Delsarte–Yudin and Cohn–Woo three-point bounds for 11 particles on the sphere S³ with the Yukawa repulsion exp(−2r)/r

N = 11 classical particles lie on the unit sphere in ℝ⁴, and r is the chord between two. The energy E sums exp(−2r)/r over all 55 pairs, and E₀ is its minimum.

Bounds are rounded outwards (lower ones down, upper ones up). The percentages that pairs and triples leave or close come from the printed bounds.

Write exp(−2r)/r as f(t), with t = x·y = 1 − r²/2. The zonal polynomials of S³ are P₁ = t, P₂ = (4t² − 1)/3, P₃ = 2t³ − t, P₄ = (16t⁴ − 12t² + 1)/5, … By the addition theorem, each structure factor S_k = 1 + (2/11) Σ_pairs P_k(t) is a sum of squares. For h = Σ c_k P_k,
E = 60.5 c₀ − 5.5 h(1) + Σ_pairs (f − h) + 5.5 Σ_(k≥1) c_k S_k,
so E₀ ≥ 60.5 c₀ − 5.5 h(1) if h ≤ f and c₁, c₂, … ≥ 0.

Where should h touch f? The uniform moments are ⟨t^j⟩ = 0, 1/4, 0, 1/8, … If S₁ to S_m vanished, a particle's 10 partners would have Σ t^j = 11⟨t^j⟩ − 1 = −1, 7/4, −1, 3/8, … up to j = m. Rule m, the Gauss or Radau quadrature for these sums, puts w partners at each root t of a polynomial. As f's derivatives are nonnegative, its Hermite interpolant there is an h ≤ f. Each has c_k ≥ 0, and proves E₀ ≥ 5.5 Σ w f. The last column is the rule's own 1 + Σ w P_(m+1)(t), which no real configuration can make negative. All entries are calculated from the unrounded t and w.
m | polynomial | t (w) | f(t) | lower bound | S_(m+1)
1 | 10t + 1 | −1/10 (10) | 0.03471 | 1.909 | −2.2
2 | (t + 1)(12t − 1) | −1 (1.69), 1/12 (8.31) | 0.009158, 0.04924 | 2.335 | −1.4
3 | 8t² + 4t − 1 | −0.683 (3.27), 0.183 (6.73) | 0.01390, 0.06069 | 2.4967 | 1.1
At m = 4, the rule has a root outside (−1, 1). Rule 3 has S₅ = 2.8, S₆ = 0.39, S₇ = 0, S₈ = 1.4, S₉ = 1.2, and nothing negative up to k = 16, so by duality those degrees add nothing.

For an explicit h of degree 3, round the nodes to −0.7, −0.7, 0.2, 0.2 (doubled where h is tangent). Calculated unrounded and shown to 6 decimals, f's divided differences are
order 0: 0.013573, 0.013573, 0.062987, 0.062987
order 1: 0.018713, 0.054905, 0.138958
order 2: 0.040213, 0.093393
order 3: 0.059088
h = 0.013573 + 0.018713(t + 0.7) + 0.040213(t + 0.7)² + 0.059088(t + 0.7)²(t − 0.2)
= 0.040586 + 0.08742t + 0.111119t² + 0.059088t³
= 0.068365 + 0.116964 P₁ + 0.083339 P₂ + 0.029544 P₃.
Here f − h = (t + 0.7)²(t − 0.2)² f⁽⁴⁾(ξ)/24 ≥ 0, h(1) = 0.29821 and E₀ ≥ 2.495.

Could real particles follow rule 3? Call its shells A, B. The polynomials ℓ_a = Σ ℓ_ak P_k that are 1 on shell a and 0 on the others are 0.2113 − 1.1547 P₁, 0.7887 + 1.1547 P₁. Sums of their products would be uniform averages, so a pair in shell c, at t, would carry 11 Σ ℓ_ak ℓ_bk P_k(t)/n_k − ℓ_a(1)δ_bc − ℓ_b(1)δ_ac triangles with the other sides a and b, where n_k = 1, 4 counts harmonics. The table uses the unrounded t and ℓ.
ab on c | Gram determinant | count
AA on A | −1.037 | −0.126
AB on A | 0.204 | 2.394
BB on A | 0.421 | 4.338
AA on B | 0.204 | 1.162
AB on B | 0.421 | 2.106
BB on B | 0.912 | 3.626
The count is negative for AA on A. About one particle, each of its B partners would see others at azimuthal cosines −0.741 (×2.106), 0.155 (×3.626), so (from the unrounded values) their structure factors on S² would start 0, 0, 0.39, 1.28, 2.8, −0.14, first negative at k = 6.

For three distinct particles x, y, z let u = x·y, v = x·z, p = y·z − uv and q = (1 − u²)(1 − v²). The zonal polynomials of the azimuths about x become Q₀ = 1, Q₁ = p, Q₂ = (3p² − q)/2, Q₃ = (5p³ − 3pq)/2, Q₄ = (35p⁴ − 30p²q + 3q²)/8, Q₅ = (63p⁵ − 70p³q + 15pq²)/8, … Averaged over triples, M_k[i, j] = 9⟨u^i v^j Q_k⟩ + ⟨u^(i+j) (1 − u²)^k⟩ is positive semidefinite, by the same addition theorem, and the Gram determinant requires q ≥ p². A semidefinite program adds this up to total degree D, and interval arithmetic verifies its bound.
D | moments | nearest shells t (w) with w > 0.06, uncertified | lower bound | seconds
6 | 22 | −1 (0.1), −0.68 (2.9), −0.17 (0.8), 0.2 (6.2) | 2.5078 | 0.3
8 | 40 | −0.67 (3.3), −0.26 (0.3), 0.19 (6.1), 0.3 (0.4) | 2.5214 | 0.2
10 | 66 | −0.71 (1.9), −0.6 (1.4), −0.05 (0.5), 0.2 (6), 0.36 (0.1) | 2.5221 | 0.5
12 | 101 | −0.73 (1.8), −0.59 (1.5), −0.26 (0.3), 0.15 (2.3), 0.23 (4) | 2.5240 | 1.0
14 | 146 | …, −0.66 (1.6), −0.43 (1), −0.09 (0.2), 0.18 (4.4), 0.25 (1.8) | 2.5254 | 12
16 | 203 | …, −0.49 (1.1), −0.27 (0.3), 0.12 (1.2), 0.22 (5), 0.35 (0.1) | 2.5256 | 30

The best of 1000 numerical descents has, numerically, 8 kinds of site, with t from −0.822 to 0.326. Its verified energy gives 2.5256 ≤ E₀ ≤ 2.5432. Pairs alone leave 1.8% of the upper bound. Triples close 23.9% of that at D = 6, 53.1% at D = 8, 54.6% at D = 10, 58.7% at D = 12, 61.7% at D = 14 and 62.2% at D = 16, leaving 0.69%.

At D = 8 the gain over pairs (uncertified) falls to 82% without M₀, 43% without M₁ and 78% without M₂. It stays above 95% without any one of q ≥ p², M₃ and M₄. At D = 16, S₁ to S₅ are 0, 0.0035, 0.094, 1.1, 2.4 in the relaxed optimum (where 0 means under 10⁻⁴) and 2.4×10⁻⁵, 0.014, 0.062, 1.3, 2.1 in the trial. On the trial, the certificate's slack comes from penalized triangles (33%), M₁ (23%), M₅ (14%), M₂ (14%), M₄ (11%) and smaller terms (5%). No pair's slack can exceed the gap, so interval bounds on it show that a ground state has every r ≥ 0.45.